First hole band in a continuum model of twisted bilayer MoTe₂ at 2.5°, with a 40 meV bias

Take a moiré period of 8.1 nm and a mass of 0.6 mₑ, rounded so that a wave p = (h, j), in reciprocal vectors 60° apart, costs 51|p|² = 51(h² + hj + j²) meV. Summing over g = (1, 0), (−1, 1), (0, −1), and with illustrative couplings, one valley's holes see −30 Σ cos(g·r + 75°) + 20 in layer 1 and −30 Σ cos(g·r − 75°) − 20 in layer 2. Tunnelling out of layer 2 multiplies by −9 Σ exp(iq·r), over q = (−1/3, −1/3), (2/3, −1/3), (−1/3, 2/3). Bloch vector k has p = k + G + K in layer 1 and k + G − K in layer 2, with K = (1/3, 1/3). G is any reciprocal vector. With bands E₁(k) ≤ E₂(k) ≤ …, bound the first one's width W and the gap Δ = min E₂ − max E₁, and test whether the band is topological.

Bounds not marked as approximate are rounded outwards (lower ones down, upper ones up), scaled squared distances up and margins down. Percentages and bounds on W and Δ come from the printed numbers.

The potential is at least −83.7 and the tunnelling at most 27 in norm, so H ≥ 51|p|² − 110.7. Using that on the waves beyond a cutoff, in the Schur complement, gives a lower matrix to set against Ritz's. At Γ and ±K, combine each wave with its turns by 120°, which takes (1, 0) to (−1, 1), and by 240°, weighted by 1, ωᵐ and ω²ᵐ, with ω = exp(2πi/3). H conserves this rotation index m, and the waves with |p|² ≤ 1/3 give these small matrices:

k | m | layer: diagonal entry | size of coupling | lowest level ≤ | with more waves
Γ | 0 | 1: 17 + 20 − 30 cos 75° ≈ 29.235; 2: 17 − 20 − 30 cos 75° ≈ −10.765 | 18 | −17.67 | [−23.05, −23.04]
Γ | 1 | 1: 17 + 20 − 30 cos 195° ≈ 65.98; 2: 17 − 20 − 30 cos 195° ≈ 25.98 | 9 | 24.05 | [−0.48, −0.47]
Γ | 2 | 1: 17 + 20 − 30 cos 315° ≈ 15.79; 2: 17 − 20 − 30 cos 315° ≈ −24.21 | 9 | −26.14 | [−34.67, −34.66]
K | 0 | 1: 17 + 20 − 30 cos 75° ≈ 29.24; 2: −20 | 9√3 | −24.52 | [−40.64, −40.63]
K | 1 | 1: 17 + 20 − 30 cos 315° ≈ 15.79 | – | 15.79 | [2.99, 3.00]
K | 2 | 1: 17 + 20 − 30 cos 195° ≈ 65.98 | – | 65.98 | [7.45, 7.46]
−K | 0 | 1: 20; 2: 17 − 20 − 30 cos 75° ≈ −10.765 | 9√3 | −17.28 | [−24.46, −24.45]
−K | 1 | 2: 17 − 20 − 30 cos 315° ≈ −24.21 | – | −24.21 | [−34.51, −34.50]
−K | 2 | 2: 17 − 20 − 30 cos 195° ≈ 25.98 | – | 25.98 | [0.46, 0.47]

In the whole zone |k| ≤ 1/√3, and one lower matrix serves for all levels below −4 if the omitted waves lie higher:

waves | omitted waves at least | upper − lower for E₁ and E₂ at the corners
24 | 51(√(13/3) − 1/√3)² − 110.7 ≈ 5 | up to about 54
42 | 51(√(19/3) − 1/√3)² − 110.7 ≈ 81 | up to about 0.83
72 | 51(√(31/3) − 1/√3)² − 110.7 ≈ 244 | up to about 0.0045

The rotations and a mirror with complex conjugation leave 1/6 of the zone, a triangle with corners Γ = (0, 0), K′ = (2/3, −1/3) and K = (1/3, 1/3) (K′ is equivalent to −K). Cut it into cells, and let μ ≤ E₁ be the lower matrix's least eigenvalue. For any point c, μ − 51|k − c|² is concave in k, so its least value at the corners bounds the whole cell. With rounded entries, four triangles give E₁ ≥ −41.87:

corners | μ there | c | 51 × squared distance to c | least difference
Γ, (1/3, −1/6), (1/6, 1/6) | −34.67, −35.67, −38.08 | (0.2, 0.09) | 3.38, 2.53, 0.23 | −38.31
(1/6, 1/6), (1/3, −1/6), K | −38.08, −35.67, −40.64 | (0.33, 0.18) | 1.49, 6.08, 1.23 | −41.87
(1/3, −1/6), (1/2, 0), K | −35.67, −38.07, −40.64 | (0.33, 0.18) | 6.08, 1.57, 1.23 | −41.87
(1/3, −1/6), K′, (1/2, 0) | −35.67, −34.51, −38.07 | (0.46, −0.04) | 2.46, 3.48, 0.25 | −38.32

From above, freeze each cell's lowest state at its centre. Its energy is convex in k, so the corners prove E₁ ≤ −31.81:

corners | frozen state's energy there
Γ, (1/3, −1/6), (1/6, 1/6) | −32.56, −34.24, −36.11
(1/6, 1/6), (1/3, −1/6), K | −37.85, −31.82, −39.03
(1/3, −1/6), (1/2, 0), K | −31.81, −37.84, −39.04
(1/3, −1/6), K′, (1/2, 0) | −34.22, −32.40, −36.13

E₂ is bounded from below like E₁, after adding to the lower matrix a large multiple of the projector on the centre's lowest state, which has rank one. Conversely, E₁ ≤ −40.634 at K, E₁ ≥ −34.509 at −K and E₂ ≤ −24.450 at K′, so Δ ≤ 10.059 and W ≥ 6.125. The slack is the distance to that, as a share of it. Now bisect the worst cell repeatedly, each half keeping its parent's bound if that is better. Here the corner values and distances aren't rounded.

triangles, at most | min E₁ ≥ | max E₁ ≤ | min E₂ ≥ | W ≤ | slack | time
4 | −41.83 | −31.81 | −25.73 | 10.02 | 64% | 0.1 s
16 | −40.65 | −34.08 | −24.46 | 6.57 | 7.3% | 0.7 s
64 | −40.642 | −34.508 | −24.455 | 6.134 | 0.15% | 1.1 s

So 6.125 ≤ W ≤ 6.134 and 10.053 ≤ Δ ≤ 10.059 meV. The band is isolated, with Δ/W ≥ 1.6, and has m = 2, 0 and 1 at Γ, K and −K. Up to sign, their sum is the Chern number modulo 3, so that is a multiple of 3, perhaps zero.

As the bias (half of which is added to layer 1, and half taken from the last layer) varies from its 40 meV, these are the lowest state's m and the least margin by which it lies below the next:

bias | Γ | K | −K
0 | 2, by 3.6 | 0, by 9.2 | 0, by 9.2
5 | 2, by 4.2 | 0, by 13 | 0, by 5.4
15 | 2, by 6.8 | 0, by 21 | 1, by 1.0
40 | 2, by 11 | 0, by 34 | 1, by 10
80 | 2, by 14 | 0, by 38 | 1, by 14

So bands 1 and 2 touch at −K between 5 and 15.